Weighted clusters for the spin-1/2 XXZ model on the octahedral lattice, Δ = 0.5

Spins 1/2 sit on the infinite octahedral lattice (corner-sharing octahedra, as the anions of a cubic perovskite). Its 3D cell has three sites (A1 to A3), and A2(−1,0,0) is A2 shifted by (−1,0,0) cells. Each cell's twelve bonds are equivalent, with J = 1: A1–A2, A1–A2(−1,0,0), A1–A2(0,0,1), A1–A2(−1,0,1), A1–A3, A1–A3(−1,0,0), A1–A3(0,1,0), A1–A3(−1,1,0), A2–A3, A2–A3(0,1,0), A2–A3(0,0,−1), A2–A3(0,1,−1).
H = Σ J (SˣᵢSˣⱼ + SʸᵢSʸⱼ + Δ SᶻᵢSᶻⱼ) counts each bond once, with Δ = 0.5 and ħ = 1. Bound the ground-state energy per site, e.

Bounds are rounded outwards (lower ones down, upper ones up). Unless stated otherwise, gaps and percentages come from the printed numbers.

Let t be the mean of ⟨SˣSˣ + SʸSʸ⟩ over the bonds and z that of ⟨SᶻSᶻ⟩ over the bonds. Then e = 4t + 2z. One bond splits by its total Sᶻ, with levels −0.625, 0.375, 0.125. Term by term, e ≥ −4 × 0.625 = −2.5000.

Any state bounds e from above. These repeat a unit along the given cell vectors, perhaps with commuting or disjoint gates on top, so that interval arithmetic can evaluate them on the infinite lattice.
optimized unit | repeated by | e ≤
three unentangled spins | (1,0,0) (0,1,0) (0,0,1) | −0.5 + 10⁻⁶
three spins with 12 commuting gates exp(−iθSᶻSᶻ), one a bond, in local axes | (1,0,0) (0,1,0) (0,0,1) | −0.5673
one 12-site cluster | (1,0,1) (1,0,−1) (0,2,0) | −0.5420
one 12-site cluster joined by three 4-site gates | (1,0,1) (1,0,−1) (0,2,0) | −0.5624

For Anderson's cluster bound, spread one cell's total couplings, 12 for t and 6 for z, over the matching terms in a cluster, to make an operator W. Averaged over its symmetry copies, ⟨W⟩ = 3e in the ground state, so e ≥ λ/3 for its lowest eigenvalue λ. The weights can be tuned, and other terms added with weights that cancel over equivalent places, since neither changes that average. These are six of 48 clusters tried with tuned weights, each the best trade-off of bound and simplicity in its size range, except V, picked as a weaker contrast:
I, a triangle: A1, A2, A3
II, a triangle with four of its 15 neighbours: A1, A2, A3, A1(1,0,0), A3(0,1,0), A1(0,0,−1), A3(0,0,−1)
III, A1 with its eight neighbours: A1, A2, A3, A2(−1,0,0), A2(0,0,1), A3(−1,0,0), A3(0,1,0), A2(−1,0,1), A3(−1,1,0)
IV, A1 with its eight neighbours and two further sites: A1, A2, A3, A2(−1,0,0), A2(0,0,1), A3(−1,0,0), A3(0,1,0), A2(−1,0,1), A3(−1,1,0), A1(1,0,0), A1(−1,0,0)
V, a triangle with six of its 15 neighbours and three further sites: A1, A2, A3, A1(0,−1,0), A1(0,0,−1), A2(−1,0,0), A2(0,−1,0), A3(−1,0,0), A3(0,0,−1), A1(0,−1,−1), A2(−1,−1,0), A3(−1,0,−1)
VI, a square with two of its 18 neighbours and eight further sites: A1, A2, A1(1,0,0), A2(0,0,1), A3, A3(0,1,0), A1(0,1,0), A1(0,−1,0), A2(0,1,0), A2(0,−1,0), A1(1,1,0), A1(1,−1,0), A2(0,1,1), A2(0,−1,1)

The table has certified lower bounds on e, with the number of free weights in brackets. The gap is from a row's best bound to the best trial state's energy, relative to that energy's magnitude, 0.5673.
cluster | sites | bonds | equal weights | tuned weights | added pair terms | added four-site terms | gap | seconds
I | 3 | 3 | −0.8334 | none free | none free | not run | 47% | <0.1
II | 7 | 11 | −0.8424 | −0.7268 (12) | −0.7268 (14) | −0.6940 (94) | 22% | 0.3
III | 9 | 16 | −0.8458 | −0.6776 (2) | none free | −0.6764 (3) | 19% | 0.7
IV | 11 | 24 | −0.7508 | −0.6752 (4) | −0.6733 (6) | −0.6417 (28) | 13% | 3
V | 12 | 24 | −0.7589 | none free | none free | none free | 34% | 0.5
VI | 14 | 28 | −0.8400 | −0.6691 (6) | −0.6556 (10) | not run | 16% | 6
On IV, tuned weights close 41% of the gap from −0.7508, added pair terms 1.0% and added four-site terms 17%. The 11 sites of IV beat the 12 of V by 0.1172.

Number the sites of VI from 1 to 14. Each row's terms share its weight evenly.
for | terms | equal weight | mean in a ground state of that W | tuned weight
t | 1–2, 1–4, 2–3, 3–4 | 12/7 | −0.167 | 1.7
t | 1–5, 1–6, 2–5, 2–6, 3–5, 3–6, 4–5, 4–6 | 24/7 | −0.167 | 5.18
t | 5–8, 5–10, 5–12, 5–14, 6–7, 6–9, 6–11, 6–13 | 24/7 | −0.002 | 3.96
t | 7–9, 7–13, 8–10, 8–14, 9–11, 10–12, 11–13, 12–14 | 24/7 | −0.349 | 1.16
z | 1–2, 1–4, 2–3, 3–4 | 6/7 | −0.083 | 0.34
z | 1–5, 1–6, 2–5, 2–6, 3–5, 3–6, 4–5, 4–6 | 12/7 | −0.083 | 2.32
z | 5–8, 5–10, 5–12, 5–14, 6–7, 6–9, 6–11, 6–13 | 12/7 | −0.0002 | 2.78
z | 7–9, 7–13, 8–10, 8–14, 9–11, 10–12, 11–13, 12–14 | 12/7 | −0.143 | 0.56
Equal weights let t be −0.349 on 7–9 but −0.002 on the equivalent 5–8. Tuning gives these two terms the weights 0.15 and 0.50, and both means become −0.139 in a mixture of the tuned W's lowest states. For total Sᶻ = 0, 1, 2, 3, 4, W's lowest levels are −2.0080, −2.0074, −2.0067, −1.9724, −1.9429, and no other sector goes below the least of them. With these rounded weights, interval Cholesky factorization proves W ≥ −2.0081, so e ≥ −0.6694. The table's −0.6691 comes from a separate certificate, with the weights tuned to seven decimals.

That optimum still tells apart operators that the lattice makes equivalent. Added terms equalize the sets (a) and (b) in turn.
set | added terms | mean just before its turn | weight
(a) | SˣSˣ + SʸSʸ on 1–3, 2–4 | 0.202 | 0.472
(a) | SˣSˣ + SʸSʸ on 5–6 | 0.146 | −0.973
(a) | SˣSˣ + SʸSʸ on 7–11, 8–12, 9–13, 10–14 | 0.202 | 0.501
(b) | Sᶻ₁Sᶻ₃, Sᶻ₂Sᶻ₄ | 0.083 | 0.369
(b) | Sᶻ₅Sᶻ₆ | 0.035 | −0.738
(b) | Sᶻ₇Sᶻ₁₁, Sᶻ₈Sᶻ₁₂, Sᶻ₉Sᶻ₁₃, Sᶻ₁₀Sᶻ₁₄ | 0.083 | 0.369
The eight earlier weights are now 1.528, 4.534, 4.565, 1.373, 0.096, 2.473, 3.014, 0.417. With this rounding, W ≥ −1.9667, so e ≥ −0.6556, a gain of 0.0138. With unrounded weights, the two steps bring 32% and 68% of the gain.

The best lower bound is the table's entry for IV with added four-site terms, whose certificate isn't printed. So −0.6417 ≤ e ≤ −0.5673, which is 0.0673 to 0.1417 below the unentangled state's −0.5. Diagonalizing 12 sites with periods (1,1,1) (1,1,−1) (1,−1,1) gives an uncertified −0.6359.
uncertified mean | optimum of cluster IV | best trial state | difference × coefficient in e
t | −0.1349 | −0.1280 | 0.0276
z | −0.0510 | −0.0277 | 0.0466
The last column adds up to 0.0742, which differs from cluster IV's gap of 0.0744 owing to rounding.

Retuning cluster IV, without added terms, at other values of Δ gives these bounds, beside its uncertified means:
Δ | e ≥ | t | z
−0.1 | −0.5542 | −0.14 | −0.04
0.1 | −0.5886 | −0.14 | −0.05
0.3 | −0.6298 | −0.14 | −0.05
0.7 | −0.7234 | −0.14 | −0.06
0.9 | −0.7739 | −0.14 | −0.06
1.3 | −0.8842 | −0.13 | −0.07
Used as a trial state at another Δ, the original ground state has energy e + (4z)(Δ − 0.5), which can't be below that row's bound. Since e ≤ −0.5673, Δ = 1.3 gives z ≥ (−0.8842 + 0.5673)/3.2 ≥ −0.100 and Δ = −0.1 gives z ≤ (−0.5542 + 0.5673)/(−2.4) ≤ −0.005.